Ground state of 24 particles with the Coulomb repulsion 1/r in a 3D harmonic trap

24 identical classical particles move in 3 dimensions, each with the energy U = ρ²/2 at distance ρ from the centre. Each of the 276 pairs adds v = 1/r, with r the straight-line distance. Enclose the lowest energy E₀ over all configurations.

Bounds are rounded outwards (lower ones down, upper ones up). Gaps come from the printed bounds, and shares of the gap are rounded so that they add up.

The tangent in r² at r = 2.89 gives v ≥ 0.51903 − 0.020715r² (rounded outwards). As Σ_pairs r² ≤ 24 Σρ², each particle is left with U − 0.49716ρ² ≥ 0, and E₀ ≥ 143.2.

The best of 600 numerical descents (point group Cs), with its particles grouped by ρ, and with distances and energies from the unrounded positions:
particles | ρ | nearest r | ΣU | Σv within
2 | 0.65 to 0.67 | 1.325 | 0.439 | 0.754
22 | 2.14 to 2.25 | 1.57 to 1.67 | 52.433 | 84.889
Pairs between rows add 20.101. The total, verified and rounded up, gives E₀ ≤ 158.616.

Let K(x, x′) = Σ_m K_m(ρ, ρ′) P_m(cos γ), with Legendre polynomials of the angle γ at the centre. If each K_m is a positive semidefinite form in a few functions of ρ, then Σ_ij K, with i = j included, is a sum of squares. Subtracting it and sharing the one-body terms among the pairs gives E₀ ≥ 276 min [v − 2K(x, x′) + W(x) + W(x′)] with W = [U − K(x, x)]/23. With functions adapted to the trial configuration above, a semidefinite program picks K at sampled positions, and the minimum is then bounded rigorously on small cells, and far out by the growth of U. Its dual, the relaxed optimum, is a pair distribution that no configuration need have. The table gives its (uncertified) particle count and mean ρ in zones cut midway between the rows above. Gaps are relative to 24a|v′(a)| = 15.0, with a = 1.60 the median nearest distance.
functions for m = 0, 1, … | relaxed optimum | lower bound | gap | seconds
3 1 1 1 | 1.42 at 0.98, 22.58 at 1.97 | 152.49 | 41% | 4.4
4 2 2 1 1 1 | 0.42 at 0.22, 23.58 at 2.06 | 157.13 | 9.9% | 6.5
5 3 3 2 2 1 1 | 1.26 at 0.27, 22.74 at 2.14 | 158.408 | 1.4% | 8.1
6 4 3 3 2 2 2 1 1 1 | 1.93 at 0.66, 22.07 at 2.18 | 158.515 | 0.67% | 9.2
6 5 4 4 3 3 2 2 2 1 1 1 1 | 1.98 at 0.66, 22.02 at 2.18 | 158.532 | 0.56% | 9.9

A harmonic costs nothing on a thin shell where its own sum vanishes. On the trial's largest row, the unrounded angles give Σ_ij P_m(cos γ) = 0.0002, 0.06, 0.05, 0.04, 0.01, 0.22, 9.18, 83.05, 61.21, 2.05, 3.23, 12.78 for m = 1 to 12. Of the best kernel's gap of 0.084 (with shares from unrounded values), 30% is the trial's Σ_ij K, led by m = 7 (18%) and m = 3 (4%). Passing from sampled positions to whole cells loses 15%, and the rest is pairs above the minimum.

The number n of particles with ρ < 1.4375 is 2 in the trial and 1.98 in the best kernel's relaxed optimum. Once n is fixed, pairs with two, one or no particles there can have separate minima. For n = 2 a new kernel gives 1 × 0.579791 + 44 × 0.574514 + 231 × 0.574372 ≥ 158.538. One more kernel is made for n = 0 to 1 together and one for n = 3 to 24 together (28 s in all), and each n takes the best bound from any kernel, the earlier ones included:
n | E, at least
0 | 158.753
1 | 158.595
2 | 158.538
3 | 158.588
4 | 158.664
5 to 24 | 158.742
Bounds above 158.616 rule out all but n = 1 to 3 for a ground state. In all, 158.538 ≤ E₀ ≤ 158.616, a gap of 0.52% against the tangent's 103%.